A lower bound from an effective Hamiltonian: 6 electrons in 5 orbitals of thioketene with its C1–C2 bond stretched to 1.95 Å

Thioketene (C₂H₂S, SMILES C=C=S, with its heavy atoms numbered from the left), with its C1–C2 bond stretched from 1.29 to 1.95 Å. It lies in the yz plane. Bond lengths in Å: C2–S 1.56. We keep 6 electrons in 5 localized RHF/cc-pVDZ orbitals, and freeze the other 24. Filled in the mean field: 1 = σ(C1–C2), 2 = πy(C2–S), 3 = πx(C2–S). Empty: 4 = πy*(C2–S), 5 = πx*(C1–C2–S).
H = Σ h_pq E_pq + ½ Σ (pq|rs) (E_pq E_rs − δ_qr E_ps), where E_pq = a†_p↑ a_q↑ + a†_p↓ a_q↓. It is defined by these rounded integrals, in millihartree, with h_pq = h_qp and (pq|rs) = (qp|rs) = (rs|pq). Any others are small, and are set to zero.
h11 = −2414, h22 = −2248, h33 = −2202, h44 = −2132, h55 = −2000, h24 = −155, h35 = 115
(11|11) = 599, (11|22) = 304, (11|33) = 278, (11|44) = 437, (11|55) = 436, (22|22) = 426, (22|33) = 388, (22|44) = 402, (22|55) = 336, (33|33) = 432, (33|44) = 359, (33|55) = 341, (44|44) = 485, (44|55) = 410, (55|55) = 432
(12|12) = 15, (13|13) = 9, (14|14) = 55, (15|15) = 45, (23|23) = 19, (24|24) = 107, (25|25) = 9, (34|34) = 10, (35|35) = 76, (45|45) = 18
(11|24) = 123, (11|35) = −99, (22|24) = −15, (22|35) = 14, (33|24) = −27, (33|35) = 39, (44|24) = 77, (44|35) = −47, (55|24) = 72, (55|35) = −66
(12|14) = 28, (13|15) = −19, (23|25) = 3, (23|34) = −6, (23|45) = −12, (24|35) = −72, (25|34) = −9, (25|45) = 6, (34|45) = −4

The aim is a lower bound on the lowest singlet level of one symmetry from a small matrix. The search is for the few configurations that have to be treated exactly. The exact low levels and their states were computed first, by diagonalization. No proof relies on them, but they were used to pose the problem, and help to choose the symmetry, where to start, which bounds to try or keep and when to stop. A ket such as |22u0d⟩ is the normalized, spin-adapted configuration with those occupations n1, n2, …, where u and d are single electrons that raise and lower the running spin by ½ (Condon–Shortley phases, creators in orbital order). Numbers are shown rounded, so 0.00 need not be exactly zero, and bounds are rounded outwards. Any number whose inputs aren't all shown comes from unrounded values, and a list of the lowest or largest may stop within a tie.

Setting up
Every term of H conserves the parity of n1 and of n2 + n4. E₁ ≤ E₂ ≤ … are the levels of H on the 18 singlet configurations of 6 electrons with n1 even and n2 + n4 even.
Measure energies from ⟨22200|H|22200⟩ = 2h11 + 2h22 + 2h33 + (11|11) + (22|22) + (33|33) + 4(11|22) + 4(11|33) + 4(22|33) − 2(12|12) − 2(13|13) − 2(23|23) = −2·2414 − 2·2248 − 2·2202 + 599 + 426 + 432 + 4·304 + 4·278 + 4·388 − 2·15 − 2·9 − 2·19 = −8477. The mean field of |22200⟩, F_pq = h_pq + Σ_r n_r [(pq|rr) − ½(pr|rq)], has F11 = −675, F22 = −472, F33 = −466, F44 = 92 and F55 = 96.
The lowest diagonal energies:
  |22200⟩ at 0
  ⟨22u0d|H|22u0d⟩ = F55 − F33 − (33|55) + 2(35|35) = 96 + 466 − 341 + 2·76 = 373 (πx → πx*)
  ⟨2u2d0|H|2u2d0⟩ = F44 − F22 − (22|44) + 2(24|24) = 92 + 472 − 402 + 2·107 = 376 (πy → πy*)
  ⟨22020|H|22020⟩ = 2F44 − 2F33 + (33|33) + (44|44) − 4(33|44) + 2(34|34) = 2·92 + 2·466 + 432 + 485 − 4·359 + 2·10 = 617 (πx² → πy*²)
  |2udud⟩ at 624, |20220⟩ at 645

Round 1
Gershgorin's theorem, with positive weights w, comes from a square (w_g c_f ± w_f c_g)² in the amplitudes of each two coupled configurations. Outside a chosen model space, it puts H above the diagonal matrix G_f = H_ff − R_f/w_f, with R_f = Σ |H_fg| w_g over the others outside. If the model space has m configurations, then by min-max level m + 1 is at least the lowest row G_f.
Take |22200⟩ as the model space. To reach a target t, start at w = 1 and keep raising each weight to the first whole number above R_f/(H_ff − t).
Take the target t = −150, the best for the fold below of ten that were tried, each raised by bisection as far as limited weights allow. Three rows fall short, needing 799/523 = 1.5 for |22u0d⟩, 689/526 = 1.3 for |2u2d0⟩ and 1199/902 = 1.3 for |2uudd⟩. The weights settle at 8 for |22u0d⟩; 7 for |2u2d0⟩ and |2uudd⟩; 5 for |2udud⟩, |22002⟩, |20u2d⟩ and |2u0d2⟩; 4 for |20220⟩; 3 for |20022⟩; 1 elsewhere. For example:
  |22u0d⟩: 373 − (132·7 to |2u2d0⟩ + 106.6·7 to |2uudd⟩ + 2437 to 8 others)/8 = −140
Let i and j run over a model space, and on the span of the other configurations let H be at least a diagonal matrix with entries b_f > e. Completing the square in their amplitudes folds them into the effective Hamiltonian M_ij = H_ij − Σ_f H_if H_fj/(b_f − e) (Löwdin's partitioning). As H − e has no more negative eigenvalues than M − e, and M falls as e rises, level k is at least the lesser of e and M's k-th eigenvalue.
Fold into |22200⟩, with b_f = G_f and e = −256. This e is a round value near the best one, which was found numerically. The largest terms:
  |22002⟩: coupling 76; H_ff = 776, b_f − e = 224
  |2uudd⟩: coupling 109; H_ff = 752, b_f − e = 187
  |2udud⟩: coupling 81; H_ff = 624, b_f − e = 115
  |20220⟩: coupling 107; H_ff = 645, b_f − e = 111
Then:
  M11 = 0 − 107²/111 − 109²/187 − 81²/115 − … = −258.7
So E₁ ≥ −258.7.
A configuration with the coupling v to M's eigenvector costs the bound v²/(b_f − e), against a second-order estimate of v²/(H_ff − e). Moving it into the model space should save about the difference, but moving in a low configuration may instead raise every b_f.
Candidates:
  |22u0d⟩: H_ff = 373, v = 0, cost 0, estimate 0
  |2u2d0⟩: H_ff = 376, v = 0, cost 0, estimate 0
  |2uudd⟩: H_ff = 752, v = 109, cost 64, estimate 12
  |2udud⟩: H_ff = 624, v = 81, cost 57, estimate 7.5
  |20220⟩: H_ff = 645, v = 107, cost 104, estimate 13
Moving in each pair, with a new scan of the targets for each:
  |22u0d⟩ and |2u2d0⟩, with t = 110: E₁ ≥ −169
  |22u0d⟩ and |2uudd⟩, with t = 160: E₁ ≥ −95
  |22u0d⟩ and |2udud⟩, with t = 80: E₁ ≥ −140
  |22u0d⟩ and |20220⟩, with t = 80: E₁ ≥ −153
  |2u2d0⟩ and |2uudd⟩, with t = 110: E₁ ≥ −114
  |2u2d0⟩ and |2udud⟩, with t = 0.2 H_ff − 70: E₁ ≥ −171
  |2u2d0⟩ and |20220⟩, with t = −10: E₁ ≥ −168
  |2uudd⟩ and |2udud⟩, with t = 0.4 H_ff − 160: E₁ ≥ −102
  |2uudd⟩ and |20220⟩, with t = 0.3 H_ff − 120: E₁ ≥ −102
  |2udud⟩ and |20220⟩, with t = 0.2 H_ff − 120: E₁ ≥ −135

Round 2
Take |22200⟩, |22u0d⟩ and |2uudd⟩ as the model space.
Take the target t = 160. Three rows fall short, needing 491/216 = 2.3 for |2u2d0⟩, 514/464 = 1.1 for |2udud⟩ and 514/485 = 1.1 for |20220⟩. The weights settle at 7 for |2u2d0⟩; 4 for |2udud⟩ and |20220⟩; 3 for |22002⟩, |20u2d⟩ and |2u0d2⟩; 2 for |20022⟩; 1 elsewhere. For example:
  |2u2d0⟩: 376 − (130·4 to |20220⟩ + 135·3 to |20u2d⟩ + 522 to 6 others)/7 = 169
Fold into |22200⟩, |22u0d⟩ and |2uudd⟩, with b_f = G_f and e = −95. The largest terms:
  |22002⟩: couplings 76, −148, 125; H_ff = 776, b_f − e = 439
  |2udud⟩: couplings 81, −78, 142; H_ff = 624, b_f − e = 325
  |2u0d2⟩: couplings 0, −135, 203; H_ff = 1340, b_f − e = 435
  |20220⟩: couplings 107, 0, 125; H_ff = 645, b_f − e = 280
  |20u2d⟩: couplings 0, 107, −234; H_ff = 1206, b_f − e = 255
Then:
  M11 = 0 − 107²/280 − 81²/325 − 76²/439 − … = −83.7
  M22 = 373 − 132²/264 − 148²/439 − 107²/255 − … = 146.7
  M33 = 752 − 234²/255 − 203²/435 − 142²/325 − … = 234.4
  M23 = −106.6 + 107·234/255 + 135·203/435 + 148·125/439 + … = 161.6
  M13 = 109.1 − 107·125/280 − 81·142/325 − 76·125/439 + … = 5.4
M's lower triangle:
  |22200⟩: −83.7
  |22u0d⟩: 43.9, 146.7
  |2uudd⟩: 5.4, 161.63, 234.4
Its eigenvalues are −94.3, 31.5 and 360.2. So E₁ ≥ −95.
The eigenvector for E₁ is (0.96, −0.25, 0.10). Candidates:
  |22002⟩: H_ff = 776, v = 123, cost 34, estimate 17
  |2u2d0⟩: H_ff = 376, v = 39.4, cost 5.9, estimate 3.3
  |2udud⟩: H_ff = 624, v = 112.2, cost 39, estimate 17.5
  |20220⟩: H_ff = 645, v = 116, cost 48, estimate 18
Moving in each pair, with a new scan of the targets for each:
  |22002⟩ and |2u2d0⟩, with t = 410: E₁ ≥ −59.6
  |22002⟩ and |2udud⟩, with t = 0.5 H_ff − 70: E₁ ≥ −68.6
  |22002⟩ and |20220⟩, with t = 0.4 H_ff + 40: E₁ ≥ −61.5
  |2u2d0⟩ and |2udud⟩, with t = 480: E₁ ≥ −56.9
  |2u2d0⟩ and |20220⟩, with t = 400: E₁ ≥ −57.7
  |2udud⟩ and |20220⟩, with t = 0.4 H_ff + 60: E₁ ≥ −62.7

Round 3
Take |22200⟩, |22u0d⟩, |2uudd⟩, |2u2d0⟩ and |2udud⟩ as the model space.
Take the target t = 480. Three rows fall short, needing 140/137 = 1.0 for |22020⟩, 336/165 = 2.0 for |20220⟩ and 471/296 = 1.6 for |22002⟩. The weights settle at 8 for |20220⟩; 7 for |22002⟩; 5 for |20u2d⟩ and |2u0d2⟩; 4 for |22020⟩ and |20022⟩; 3 for |20202⟩; 2 for |02022⟩; 1 elsewhere. For example:
  |20220⟩: 645 − (162.6·5 to |20u2d⟩ + 76·4 to |20022⟩ + 190 to 4 others)/8 = 482
Fold into |22200⟩, |22u0d⟩, |2uudd⟩, |2u2d0⟩ and |2udud⟩, with b_f = G_f and e = −56.9. The largest terms:
  |22002⟩: couplings 76, −148, 125, 0, 48; H_ff = 776, b_f − e = 548
  |2u0d2⟩: couplings 0, −135, 203, 76, 107; H_ff = 1340, b_f − e = 553
  |20220⟩: couplings 107, 0, 125, 130, 48; H_ff = 645, b_f − e = 539
  |20u2d⟩: couplings 0, 107, −234, −135, −118; H_ff = 1206, b_f − e = 607
  |20022⟩: couplings 0, 0, 109, 0, 81; H_ff = 1797, b_f − e = 608
  |02220⟩: couplings 55, 0, 0, −40, 0; H_ff = 980, b_f − e = 568
Then:
  M11 = 0 − 107²/539 − 76²/548 − 55²/568 − … = −40.8
  M22 = 373 − 148²/548 − 135²/553 − 107²/607 − … = 276.1
  M33 = 752 − 234²/607 − 203²/553 − 125²/539 − … = 507.3
  M44 = 376 − 130²/539 − 135²/607 − 76²/553 − … = 298.9
  M35 = 142.0 − 234·118/607 − 203·107/553 − 109·81/608 + … = 18.4
M's lower triangle:
  |22200⟩: −40.8
  |22u0d⟩: 18.7, 276.1
  |2uudd⟩: 67.6, 15.6, 507.3
  |2u2d0⟩: −22.3, −89.47, −42.4, 298.9
  |2udud⟩: 65.3, −20.0, 18.4, −3.5, 559.4
Its eigenvalues are −56.9, 195.8, 364.4, 518.8 and 578.7. So E₁ ≥ −56.9.

A trial state for E₁
Let ψ be the normalized lowest state in a trial space of selected configurations, with the mean μ (an upper bound), the residual r = (H − μ)ψ and the variance σ² = |r|². Select |22200⟩, |22u0d⟩, |2uudd⟩, |2u2d0⟩ and |2udud⟩. Then μ = −22.6 and σ² = 19000. Here ψ = 0.99|22200⟩ − 0.13|2uudd⟩ − 0.10|2udud⟩ − 0.05|22u0d⟩ + 0.02|2u2d0⟩.
The largest |r| are 87 on |20220⟩, 61 on |22002⟩ and 53 on |02220⟩. Add all above 30, and then any whose new residuals are above it, which takes the trial space from five to 11 configurations. Then μ = −46.7 and σ² = 963.

Result
So E₁ lies in [−56.9, −46.7], a window of 10.2. Diagonalization gives E₁ = −47.52 and E₂ = 196 (computed).

A second case: one C–C π bond and one C–H σ bond of thioketene with its C1–H5 bond stretched to 1.25 Å

Thioketene (C₂H₂S, SMILES C=C=S, with its heavy atoms numbered from the left), with its C1–H5 bond stretched from 1.08 to 1.25 Å. Bond lengths in Å: C1–C2 1.29. We keep 4 electrons in 4 localized RHF/6-31G* orbitals, and freeze the other 26. Filled in the mean field: 1 = σ(C1–H5), 2 = π(C1–C2). Empty: 3 = π*(C1–C2), 4 = σ*(C1–H5).
Now H has these integrals:
h11 = −1991, h22 = −1638, h33 = −1246, h44 = −1299, h14 = −166, h23 = −167
(11|11) = 621, (11|22) = 373, (11|33) = 362, (11|44) = 597, (22|22) = 473, (22|33) = 459, (22|44) = 367, (33|33) = 476, (33|44) = 357, (44|44) = 621
(12|12) = 18, (13|13) = 19, (14|14) = 156, (23|23) = 129, (24|24) = 12, (34|34) = 15
(11|14) = 10, (11|23) = 91, (22|14) = 84, (22|23) = 3, (33|14) = 85, (33|23) = −19, (44|14) = −14, (44|23) = 94
(12|13) = 17, (12|24) = 13, (12|34) = 14, (13|24) = 13, (13|34) = 15, (14|23) = 35, (24|34) = 13

The aim is a lower bound on the lowest singlet level of one symmetry from a small matrix. The search is for the few configurations that have to be treated exactly. Again the exact levels and states were used to pose the problem, and help to choose the symmetry, where to start, which bounds to try or keep and when to stop.

Setting up
Every term of H conserves the parity of n2 + n3. E₁ ≤ E₂ ≤ … are the levels of H on the 12 singlet configurations of 4 electrons with n2 + n3 even.
Measure energies from ⟨2200|H|2200⟩ = 2h11 + 2h22 + (11|11) + (22|22) + 4(11|22) − 2(12|12) = −2·1991 − 2·1638 + 621 + 473 + 4·373 − 2·18 = −4708. The mean field of |2200⟩ has F11 = −642, F22 = −437, F33 = 248 and F44 = 461, with the rest at most 1 in size.
The lowest diagonal energies:
  |2200⟩ at 0
  ⟨2ud0|H|2ud0⟩ = F33 − F22 − (22|33) + 2(23|23) = 248 + 437 − 459 + 2·129 = 484 (π → π*)
  ⟨2020|H|2020⟩ = 2F33 − 2F22 + (22|22) + (33|33) − 4(22|33) + 2(23|23) = 2·248 + 2·437 + 473 + 476 − 4·459 + 2·129 = 741 (π² → π*²)
  ⟨u20d|H|u20d⟩ = F44 − F11 − (11|44) + 2(14|14) = 461 + 642 − 597 + 2·156 = 818 (σ → σ*)
  |udud⟩ at 924, |uudd⟩ at 1174

Round 1
Take |2200⟩ as the model space. Equal weights give:
  |2ud0⟩: 484 − (156 to |0ud2⟩ + 57 to |u02d⟩ + 56 to |u20d⟩ + 76 to 5 others) = 139
  |2020⟩: 741 − (156 to |0022⟩ + 61 to |uudd⟩ + 30 to |2ud0⟩ + 41 to 4 others) = 453
The other nine rows are at least 491. So E₂ ≥ 139. Ten targets for unequal weights were also tried in the fold below, but gain little or nothing. Solving numerically puts the best energy e for the fold below near −59. For comparison, first take e = 0.
Fold into |2200⟩, with b_f = G_f and e = 0. The largest terms:
  |2020⟩: coupling 129; H_ff = 741, b_f − e = 453
  |uudd⟩: coupling 38; H_ff = 1174, b_f − e = 686
  |udud⟩: coupling −48; H_ff = 924, b_f − e = 584
  |0202⟩: coupling 156; H_ff = 1372, b_f − e = 1091
Then:
  M11 = 0 − 129²/453 − 156²/1091 − 48²/584 − … = −65.5
So E₁ ≥ −65.5. As e falls from 0, M rises at the rate Σ H_1f²/(b_f − e)² = 0.11 at first, so the two meet below −65/1.11 = −58, rounded up.
Fold into |2200⟩, with b_f = G_f and e = −59. The largest terms:
  |2020⟩: coupling 129; H_ff = 741, b_f − e = 512
  |uudd⟩: coupling 38; H_ff = 1174, b_f − e = 745
  |udud⟩: coupling −48; H_ff = 924, b_f − e = 643
  |0202⟩: coupling 156; H_ff = 1372, b_f − e = 1150
Then:
  M11 = 0 − 129²/512 − 156²/1150 − 48²/643 − … = −59.6
So E₁ ≥ −59.6.
Candidates:
  |2ud0⟩: H_ff = 484, v = 1.4, cost 0.010, estimate 0.004
  |2020⟩: H_ff = 741, v = 129, cost 32, estimate 21
  |u20d⟩: H_ff = 818, v = −1.4, cost 0.004, estimate 0.002
  |udud⟩: H_ff = 924, v = −48, cost 3.6, estimate 2.3
  |0202⟩: H_ff = 1372, v = 156, cost 21, estimate 17
Moving in each pair, with a new scan of the targets for each, but keeping equal weights where they do nearly as well:
  |2ud0⟩ and |2020⟩, with equal weights: E₁ ≥ −47.59
  |2ud0⟩ and |u20d⟩, with t = 630: E₁ ≥ −51.84
  |2ud0⟩ and |udud⟩, with t = 650: E₁ ≥ −49.10
  |2ud0⟩ and |0202⟩, with t = 670: E₁ ≥ −45.21
  |2020⟩ and |u20d⟩, with equal weights: E₁ ≥ −47.04
  |2020⟩ and |udud⟩, with equal weights: E₁ ≥ −45.79
  |2020⟩ and |0202⟩, with equal weights: E₁ ≥ −43.46
  |u20d⟩ and |udud⟩, with t = 0.8 H_ff − 40: E₁ ≥ −52.85
  |u20d⟩ and |0202⟩, with t = 0.6 H_ff + 100: E₁ ≥ −49.98
  |udud⟩ and |0202⟩, with t = 0.6 H_ff + 80: E₁ ≥ −49.46

Round 2
Take |2200⟩, |2020⟩ and |0202⟩ as the model space. Equal weights give:
  |2ud0⟩: 484 − (156 to |0ud2⟩ + 57 to |u02d⟩ + 56 to |u20d⟩ + 46.3 to 4 others) = 168.7
  |u20d⟩: 818 − (129 to |u02d⟩ + 57 to |0ud2⟩ + 56 to |2ud0⟩ + 49 to 3 others) = 527
The other seven rows are at least 597. So E₄ ≥ 168.
Fold into |2200⟩, |2020⟩ and |0202⟩, with b_f = G_f and e = −43.46. The largest terms:
  |2ud0⟩: couplings 1.4, −30, 0; H_ff = 484, b_f − e = 212
  |u20d⟩: couplings −1.4, 0, −35; H_ff = 818, b_f − e = 570
  |uudd⟩: couplings 38, 61, 61; H_ff = 1174, b_f − e = 851
  |udud⟩: couplings −48, −7, −7; H_ff = 924, b_f − e = 641
  |0022⟩: couplings 0, 156, 129; H_ff = 2113, b_f − e = 1988
Then:
  M11 = 0 − 48²/641 − 38²/851 − 19²/1379 − … = −5.68
  M22 = 741 − 156²/1988 − 61²/851 − 30²/212 − … = 719.80
  M33 = 1372 − 129²/1988 − 61²/851 − 35²/570 − … = 1356.48
  M23 = 0 − 156·129/1988 − 61·61/851 − 15·18/1351 + … = −14.91
  M13 = 156 − 38·61/851 − 48·7/641 − 19·15/1379 + … = 152.31
M's lower triangle:
  |2200⟩: −5.68
  |2020⟩: 125.58, 719.80
  |0202⟩: 152.31, −14.91, 1356.48
Its eigenvalues are −43.45, 740.75 and 1373.30. So E₁ ≥ −43.46.
The eigenvector for E₁ is (0.98, −0.16, −0.11). Candidates:
  |2ud0⟩: H_ff = 484, v = 6.24, cost 0.18, estimate 0.074
  |u20d⟩: H_ff = 818, v = 2.4, cost 0.011, estimate 0.007
  |uudd⟩: H_ff = 1174, v = 21, cost 0.51, estimate 0.36
  |udud⟩: H_ff = 924, v = −45, cost 3.2, estimate 2.1
Moving in each pair, with a new scan of the targets for each, but keeping equal weights where they do nearly as well:
  |2ud0⟩ and |u20d⟩, with t = 740: E₁ ≥ −42.85
  |2ud0⟩ and |uudd⟩, with equal weights: E₁ ≥ −42.10
  |2ud0⟩ and |udud⟩, with equal weights: E₁ ≥ −41.96
  |u20d⟩ and |uudd⟩, with t = 390: E₁ ≥ −42.12
  |u20d⟩ and |udud⟩, with t = 390: E₁ ≥ −41.97
  |uudd⟩ and |udud⟩, with t = 380: E₁ ≥ −41.98

Round 3
Take |2200⟩, |2020⟩, |0202⟩, |2ud0⟩ and |udud⟩ as the model space. Equal weights give:
  |u20d⟩: 818 − (129 to |u02d⟩ + 57 to |0ud2⟩ + 21.2 to |0220⟩ + 28.2 to 2 others) = 582.6
  |uudd⟩: 1174 − (38 to |0022⟩ + 29 to |0ud2⟩ + 23 to |2002⟩ + 54 to 3 others) = 1030
The other five rows are at least 1277. So E₆ ≥ 582.
Fold into |2200⟩, |2020⟩, |0202⟩, |2ud0⟩ and |udud⟩, with b_f = G_f and e = −41.96. The largest terms:
  |u20d⟩: couplings −1.4, 0, −35, 56, 0; H_ff = 818, b_f − e = 625
  |uudd⟩: couplings 38, 61, 61, −2.4, −220; H_ff = 1174, b_f − e = 1072
  |u02d⟩: couplings 0, −1.4, 0, 57, 7.1; H_ff = 1559, b_f − e = 1319
  |0220⟩: couplings 19, 18, 15, −24, 15; H_ff = 1467, b_f − e = 1416
  |0ud2⟩: couplings 0, 0, 16, 156, 20; H_ff = 1856, b_f − e = 1698
  |0022⟩: couplings 0, 156, 129, 0, −48; H_ff = 2113, b_f − e = 2035
Then:
  M11 = 0 − 38²/1072 − 19²/1416 − 12²/1383 − … = −1.72
  M22 = 741 − 156²/2035 − 61²/1072 − 18²/1416 − … = 725.22
  M33 = 1372 − 129²/2035 − 61²/1072 − 35²/625 − … = 1357.86
  M44 = 484 − 156²/1698 − 56²/625 − 57²/1319 − … = 461.52
  M25 = −7 + 61·220/1072 + 156·48/2035 − 18·15/1416 + … = 8.78
M's lower triangle:
  |2200⟩: −1.72
  |2020⟩: 126.47, 725.22
  |0202⟩: 153.41, −13.70, 1357.86
  |2ud0⟩: 1.79, −29.39, 1.89, 461.52
  |udud⟩: −40.51, 8.78, 7.95, −3.99, 877.12
Its eigenvalues are −41.96, 458.68, 749.20, 879.10 and 1374.98. So E₁ ≥ −41.96.

A trial state for E₁
Select |2200⟩, |2020⟩, |0202⟩, |2ud0⟩ and |udud⟩. Then μ = −40.79 and σ² = 2130. Here ψ = 0.98|2200⟩ − 0.16|2020⟩ − 0.11|0202⟩ + 0.05|udud⟩ − 0.01|2ud0⟩.
The largest |r| are 41 on |0022⟩, 15 on |0220⟩ and 11 on |uudd⟩. Add all above 10, which takes the trial space from five to eight configurations. Then μ = −41.86 and σ² = 79.3.

Result
So E₁ lies in [−41.96, −41.8], a window of 0.16. Diagonalization gives E₁ = −41.9124 and E₂ = 455 (computed).